A Jastrow factor for the transverse-field Ising model on an infinite decorated chain of four sites per cell

Each site has a spin ½ with Pauli matrices X, Y, Z, and a string is a product of these. H is the sum of h over all shifts of the site numbers by multiples of 4. Enclose the ground-state energy per cell, e₀, for
  (a) h = −2Z₁Z₃ − Z₁Z₄ − Z₂Z₄ − 4Z₂Z₆ − 5X₁ − 5X₂ − 4X₃ − X₄
  (b) h = 2Z₁Z₃ + 2Z₁Z₄ + 2Z₂Z₄ + Z₂Z₆ − 2X₁ − 4X₂ − 2X₃ − 4X₄

Bounds are rounded outwards (lower ones down, upper ones up). Percentages come from the rounded numbers as printed.

(a) Call a bond broken if its ZZ term is positive, and let ψ be the product of a factor x for each broken bond. No off-diagonal element of H is positive, so the least value of Hψ/ψ is a lower bound (Barta). Flipping a spin multiplies ψ by x for each of its bonds that breaks, and by 1/x for each that heals. Divide the size of each ZZ coupling into shares for its first and second site. Then Hψ/ψ is a sum over sites of a field term, the coefficient of X times those factors, and a bond term, the shares of the broken bonds minus those of the others. Each site can be minimized separately. Take
bond | x | shares of its two sites
1–3 | 4/5 | 1, 1
1–4 | 7/8 | 3/4, 1/4
2–4 | 4/5 | 3/4, 1/4
2–6 | 3/4 | 2, 2
Each line names a site's bonds, up to shifts, and gives its field term plus its bond term for every pattern, in binary order with 1 for broken (00, 01, 10, 11 for two bonds):
  site 1 (1–3, 1–4), x = (4/5, 7/8), shares (1, 3/4): −7/2 − 7/4, −32/7 − 1/4, −175/32 + 1/4, −50/7 + 7/4; least −151/28
  site 2 (2–6, 2–4, 2–6), x = (3/4, 4/5, 3/4), shares (2, 3/4, 2): −9/4 − 19/4, −4 − 3/4, −225/64 − 13/4, −25/4 + 3/4, −4 − 3/4, −64/9 + 13/4, −25/4 + 3/4, −100/9 + 19/4; least −7
  site 3 (1–3), x = (4/5), shares (1): −16/5 − 1, −5 + 1; least −21/5
  site 4 (1–4, 2–4), x = (7/8, 4/5), shares (1/4, 1/4): −7/10 − 1/2, −35/32, −32/35, −10/7 + 1/2; least −6/5
So e₀ ≥ −151/28 − 7 − 21/5 − 6/5 = −2491/140 ≥ −17.7929.

For an upper bound, take these blocks side by side (unnormalized, with Z = 1 on ↑), repeated every four sites:
  6|↑↑⟩ + 5|↑↓⟩ + 4|↓↑⟩ + 5|↓↓⟩ on sites 1 and 3, with ⟨X₁⟩ = 49/51, ⟨Z₁⟩ = ⟨Z₁Z₃⟩ = 10/51, ⟨X₃⟩ = 50/51
  7|↑↑⟩ + 3|↑↓⟩ + 2|↓↑⟩ + |↓↓⟩ on sites 2 and 4, with ⟨X₂⟩ = 34/63, ⟨Z₂⟩ = 53/63, ⟨X₄⟩ = 46/63, ⟨Z₄⟩ = 43/63, ⟨Z₂Z₄⟩ = 37/63
A term's mean is the product of its parts' means in the blocks. This gives ⟨h⟩ = −2·(10/51) − (10/51)·(43/63) − 37/63 − 4·(53/63)·(53/63) − 5·(49/51) − 5·(34/63) − 4·(50/51) − 46/63 ≤ −16.0982.

Hence −17.7929 ≤ e₀ ≤ −16.0982, a gap of 11% of the trial energy's depth below the spectrum's mean (at 0). A ring of 12 sites gives −16.510 (uncertified).

(b) Take
bond | x | shares of its two sites
1–3 | 3/5 | 1, 1
1–4 | 3/4 | 1/2, 3/2
2–4 | 3/4 | 5/4, 3/4
2–6 | 7/8 | 1/2, 1/2
The site terms are
  site 1 (1–3, 1–4), x = (3/5, 3/4), shares (1, 1/2): −9/10 − 3/2, −8/5 − 1/2, −5/2 + 1/2, −40/9 + 3/2; least −53/18
  site 2 (2–6, 2–4, 2–6), x = (7/8, 3/4, 7/8), shares (1/2, 5/4, 1/2): −147/64 − 9/4, −3 − 5/4, −49/12 + 1/4, −16/3 + 5/4, −3 − 5/4, −192/49 − 1/4, −16/3 + 5/4, −1024/147 + 9/4; least −2773/588
  site 3 (1–3), x = (3/5), shares (1): −6/5 − 1, −10/3 + 1; least −7/3
  site 4 (1–4, 2–4), x = (3/4, 3/4), shares (3/2, 3/4): −9/4 − 9/4, −4 − 3/4, −4 + 3/4, −64/9 + 9/4; least −175/36
So e₀ ≥ −53/18 − 2773/588 − 7/3 − 175/36 = −6551/441 ≥ −14.8549.

For an upper bound, start from the state with X₁ = X₂ = X₃ = X₄ = 1, repeated every four sites. With c = cos θ and s = sin θ, U = exp(iθG/2) has U†PU = cP + i·sPG if P anticommutes with G. Apply U, with all its repeats, in turn for
  G = Z₁Y₃, c₁ = 15/17, s₁ = −8/17
  G = Z₁Y₄, c₂ = 24/25, s₂ = −7/25
  G = Y₂Z₄, c₃ = 24/25, s₃ = −7/25
Only products of the fixed strings have nonzero means in the starting state, so ⟨Z₁Z₃⟩ = s₁ = −8/17, ⟨Z₁Z₄⟩ = s₂ = −7/25, ⟨Z₂Z₄⟩ = s₃ = −7/25, ⟨Z₂Z₆⟩ = 0, ⟨X₁⟩ = c₁c₂ = 72/85, ⟨X₂⟩ = c₃ = 24/25, ⟨X₃⟩ = c₁ = 15/17, ⟨X₄⟩ = c₂c₃ = 576/625. This gives ⟨h⟩ = 2·(−8/17) + 2·(−7/25) + 2·(−7/25) − 2·(72/85) − 4·(24/25) − 2·(15/17) − 4·(576/625) = −13.0464.

Hence −14.8549 ≤ e₀ ≤ −13.0464, a gap of 14% of the trial energy's depth below the spectrum's mean (at 0). A ring of 12 sites gives −13.137.